The quadrupole moment Θ_xx of ScH₃ from density matrices under an energy cap

ScH₃ is trigonal planar, in the yz plane with one bond along z. It has Sc–H = 1.81 Å. Ĥ is the Coulomb Hamiltonian of 6 electrons (18 more are frozen) in 8 orbitals: 4a₁′² 3e′⁴ of Hartree–Fock (RHF) in def2-TZVP, and the lowest 5 of the 6 virtual combinations closest to the MINAO space. Its rounded integrals define a finite-basis problem, not the continuum one. Energies are in mEh, with totals counted from E(RHF) = −761.447 Eh. The Fock levels are 4a₁′ −440 (62% on H), 3e′ −395 (82% on H), 5a₁′ 53 (99% on Sc), 1e″ 105 (100% on Sc) and 4e′ 170 (83% on Sc). Percentages are uncertified weights of orbitals on sets of like atoms and, below, of vectors in excitations i → a of the RHF determinant (only the largest are listed).

ψ is the lowest of 326 ¹A₁ states (in C₂v), and A is the quadrupole moment Θ_xx, ½Σq(3x² − r²) over all charges q, about the centre of nuclear charge (in ea₀²). Operators are projected on these states. Enclose ⟨A⟩ in ψ by semidefinite programs over the 337 elements of the one- and two-electron density matrices, given the electron number N, the spin S and an upper bound U on the energy. Bounds are rounded outwards. Widths are taken from the printed bounds; other table entries, intermediate steps and diagnostics use unrounded values.

The one-electron matrix of A has the rounded eigenvalues −4.71, −0.71 (×2), 1.13 (×2), 4.55, 5.5 (×2), and the nuclei and frozen electrons add −17.54. Filling the unrounded ones from either end with 3 pairs gives A₋ = −29.9 ≤ A ≤ A₊ = 13.6. Shell by shell, RHF gives −17.536 (nuclei and frozen electrons) + 2×4.299 (4a₁′) + 4×4.737 (3e′) ≈ 10.01. Every state has ⟨O†O⟩ ≥ 0 for O ~ aa (D), a†a† (Q) and a†a (G), and ⟨O†O + OO†⟩ ≥ 0 for aaa (T1) and a†aa (T2). For O ~ a†a that keep its spin and spatial symmetry, the eigenstate ψ also obeys 7 Brillouin equations ⟨[Ĥ, O]⟩ = 0 (B) and, being the lowest, stability, ⟨[O†, [Ĥ, O]]⟩ ≥ 0 (St). So ⟨A⟩ lies between the extremes of A over all density matrices that pass these tests and have ⟨Ĥ⟩ ≤ U; no gap is needed. With U = −7.71, from full CI, verified dual solutions give these intervals, whose widths are in units of 0.329, the distance from RHF's 10.011 to the uncertified true 9.682:
conditions | largest block | seconds | energy ≥ | ⟨A⟩ | width
D and occupations ≤ 2 | 15 | 0.15 | −1038 | [−8.0, 13.6] | 66
DQ | 15 | 0.22 | −22 | [6.8, 10.9] | 12
DQG | 22 | 0.51 | −8.35 | [9.24, 10.01] | 2.3
DQG + B | 22 | 0.43 | −8.35 | [9.47, 9.78] | 0.94
DQG + T1 + T2 | 148 | 8.7 | −7.742 | [9.59, 9.77] | 0.55
DQG + T1 + T2 + B | 148 | 9.0 | −7.742 | [9.650, 9.710] | 0.18

B removes 60% of the DQG width. It cannot raise the energy bound, since the relaxed set is closed under orbital rotations. T1 and T2 take the distance from that bound to U from 0.64 to 0.032, for which a square-root law predicts a width of 0.77×√(0.032/0.64) ≈ 0.17; it is 0.18. Keeping occupations between 0 and 2, DQG + B gives [9.25, 9.82] without D, [8.88, 9.86] without Q and [7.6, 10.0] without G.

On states of this N and S, with the squares O†O sorted by O's spin, the DQG certificates read, with rounded multipliers, A − 9.24 ⪰ 0.320(U − Ĥ) + squares, whose mean in ψ includes 48% from singlet G, 33% from triplet G and 8.6% from singlet D; and 10.01 − A ⪰ 0.283(U − Ĥ) + squares, whose mean in ψ includes 42% from singlet G, 41% from triplet G and 8.5% from singlet Q. DQG's extreme one-electron density matrices (uncertified) differ most in:
element | of A | at the minimum | in ψ | at the maximum
4a₁′–5a₁′ | 1.49 | −0.064 | −0.011 | 0.032
3e′–4e′ | 1.66 | −0.065 | −0.033 | −0.004
3e′ (one orbital) | 4.74 | 1.986 | 1.990 | 1.992
4e′ (one orbital) | 1.89 | 0.013 | 0.010 | 0.008
The minimum has |⟨[Ĥ, O]⟩| = 22 for the rotation of 4a₁′ into 5a₁′, and a violated doublet T2 condition, led by a†(4e′) a(4e′) a(3e′). The maximum has |⟨[Ĥ, O]⟩| = 23 for the rotation of 3e′ into 4e′, and a violated doublet T2 condition, led by a†(4e′) a(4e′) a(3e′).

Looser caps give these intervals, beside the extremes over genuine states under the same cap:
cap U | all ¹A₁ states (uncertified) | DQG | DQG + B | DQG + B + St
none | – | [−29.9, 13.6] | [−28.9, 10.5] | [−18.7, 10.1]
0 (RHF) | [8.2, 10.9] | [8.0, 10.9] | [8.9, 10.1] | [8.9, 10.1]
−7.4 (CISD) | [9.41, 9.94] | [9.15, 10.09] | [9.44, 9.81] | [9.44, 9.81]
−7.71 (full CI) | [9.642, 9.723] | [9.24, 10.01] | [9.47, 9.78] | [9.47, 9.78]

Under the RHF and CISD caps, DQG + B gives a narrower interval than perfect knowledge of which density matrices belong to states would. With no cap, B and St leave 66% of DQG's interval, and B alone 91%. The RHF value, 10.0106, is first excluded by DQG, and DQG + T1 + T2 + B proves that correlation in this space lowers ⟨A⟩ by 0.300 to 0.361 ea₀². ⟨A⟩ is positive, as DQ is the first to prove.